20 + 12 unequal charges on the sphere S² with the Riesz repulsion 1/r²

32 classical particles lie on the unit sphere in ℝ³: 20 of kind A with charge q = 1 and 12 of kind B with charge q = 4. A pair at chord distance r has the energy qq′ times 1/r². Enclose the lowest total energy E₀.

Bounds are rounded outwards (lower ones down, upper ones up). Unless stated otherwise, gaps come from the printed bounds, and shares of the gap are rounded so that they add up.

With t = x·y = 1 − r²/2, two unit charges have f(t) = 1/(2 − 2t). The zonal polynomials of S² are P₁ = t, P₂ = (3t² − 1)/2, P₃ = (5t³ − 3t)/2, P₄ = (35t⁴ − 30t² + 3)/8, … By the addition theorem, Σ_ij z_i z_j P_k(t_ij) ≥ 0 for any weights z.

First take z = q. Then any h = Σ c_k P_k ≤ f with c₁, c₂, … ≥ 0 gives E₀ ≥ [4624c₀ − 212h(1)]/2, as Σq = 68 and Σq² = 212. That is the Delsarte–Yudin problem for M = 1156/53 ≈ 21.811 equal particles. If their low multipoles vanished, a particle's partners would have Σ t^j = M⟨t^j⟩ − 1, with the uniform average ⟨t^j⟩, that is −1, 6.2704, −1, 3.3623, −1, 2.1159, … The best h of degree m touches f at the nodes t of their Gauss or Radau rule, with weights w, and proves 106 Σ w f. The table skips some m, and uses the unrounded t and w.
m | t (w) | f(t) | lower bound
1 | −0.048 (20.81) | 0.4771 | 1052
2 | −1 (5.16), 0.266 (15.65) | 0.2500, 0.6812 | 1266
3 | −0.603 (10.25), 0.491 (10.56) | 0.3119, 0.9818 | 1437
4 | −1 (2.25), −0.340 (10.42), 0.588 (8.14) | 0.2500, 0.3731, 1.214 | 1519
5 | −0.796 (5.48), −0.090 (8.93), 0.652 (6.4) | 0.2784, 0.4586, 1.438 | 1570.8
7 | −0.916 (2.42), −0.536 (5.76), 0.080 (7.18), 0.683 (5.45) | 0.2610, 0.3256, 0.5433, 1.578 | 1591.3

A single h touches f at the same t for all pairs, whatever their charges. Instead give pairs of the kinds a and b their own h_ab = c_ab + Σ G_k[a, b] P_k ≤ f. If the matrices G_k are positive semidefinite, each multipole term T_k = ½ Σ_ij q_i q_j G_k[a_i, a_j] P_k(t_ij) is nonnegative, and E is a constant plus Σ_pairs qq′(f − h_ab) + Σ T_k. A certificate of degree 4, checked in interval arithmetic, is
h_AA = 0.8316 + 1.283 P₁ + 1.094 P₂ + 0.799 P₃ + 0.404 P₄
h_AB = 0.8232 + 1.141 P₁ + 0.897 P₂ + 0.56 P₃ + 0.23 P₄
h_BB = 0.7939 + 1.015 P₁ + 0.736 P₂ + 0.396 P₃ + 0.131 P₄
The G_k pass an exact positivity test, with determinants 0.00036, 0.00058, 0.0028, 2.4×10⁻⁵. The constant is qq′c_ab for each pair, less ½q² Σ_k G_k[a, a] for each particle:
E₀ ≥ 190 × 0.8316 + 960 × 0.8232 + 1056 × 0.7939 − 10 × 3.58 − 96 × 2.278 = 1532.1464.

Semidefinite programs give the best certificates. The middle columns are the dual optimum's nearest shell with at least 0.05 partners, as t (partners), and are uncertified.
degree | A around A | A around B | B around B | lower bound | seconds
1 | 0.015 (19) | −0.029 (20) | −0.076 (11) | 1053 | 0.08
2 | 0.352 (13.31) | 0.292 (15.49) | 0.225 (8.16) | 1269 | 0.1
4 | 0.703 (9.38) | 0.621 (6.6) | 0.525 (4.87) | 1533 | 0.2
7 | 0.852 (3.75) | 0.741 (4.61) | 0.587 (3.5) | 1639.2 | 0.3
10 | 0.868 (1.76) | 0.763 (5.33) | 0.595 (2.37) | 1650.52 | 0.5
16 | 0.863 (1.54) | 0.768 (5.35) | 0.62 (1.73) | 1653.02 | 0.96
24 | 0.863 (1.54) | 0.768 (5.34) | 0.62 (1.74) | 1653.03 | 1.8

The best of 800 numerical descents (point group C1) has its nearest pairs in these ranges (up to four in a row).
pairs | t (partners) | energy of all such pairs
A around A | 0.88 to 0.84 (2.2), 0.63 to 0.39 (2.7), 0.33 to −0.38 (8.5), −0.47 to −0.93 (5.4) | 173.161
A around B | 0.8 to 0.74 (4.42), 0.66 (0.08), 0.51 to 0.3 (3.25), 0.21 to −0.29 (4.67) | 820.432
B around B | 0.65 to 0.59 (2.17), 0.52 (0.17), 0.31 to 0.13 (2.5), 0.03 to −0.03 (0.33) | 662.285
So 1653.03 ≤ E₀ ≤ 1655.88. Relative to the upper bound, the gap is 3.9% with a single h of degree 7, and with matrices 36% at degree 1, 23% at 2, 7.4% at 4, 1.0% at 7, 0.32% at 10, 0.17% at 16 and 0.17% at 24.

From unrounded values, the last gap comes from f − h on AB pairs (20%), T₃ (13%), f − h on BB pairs (10%), T₄ (9%) and other terms, each no larger (48% in all). In the degree-24 certificate, the top eigenvectors of G₁, G₂, …, times the charges, weight a B 3.18, 2.81, 2.39, 1.95, 1.47, 0.96, 0.43, −0.14 times as much as an A, against the charge ratio 4.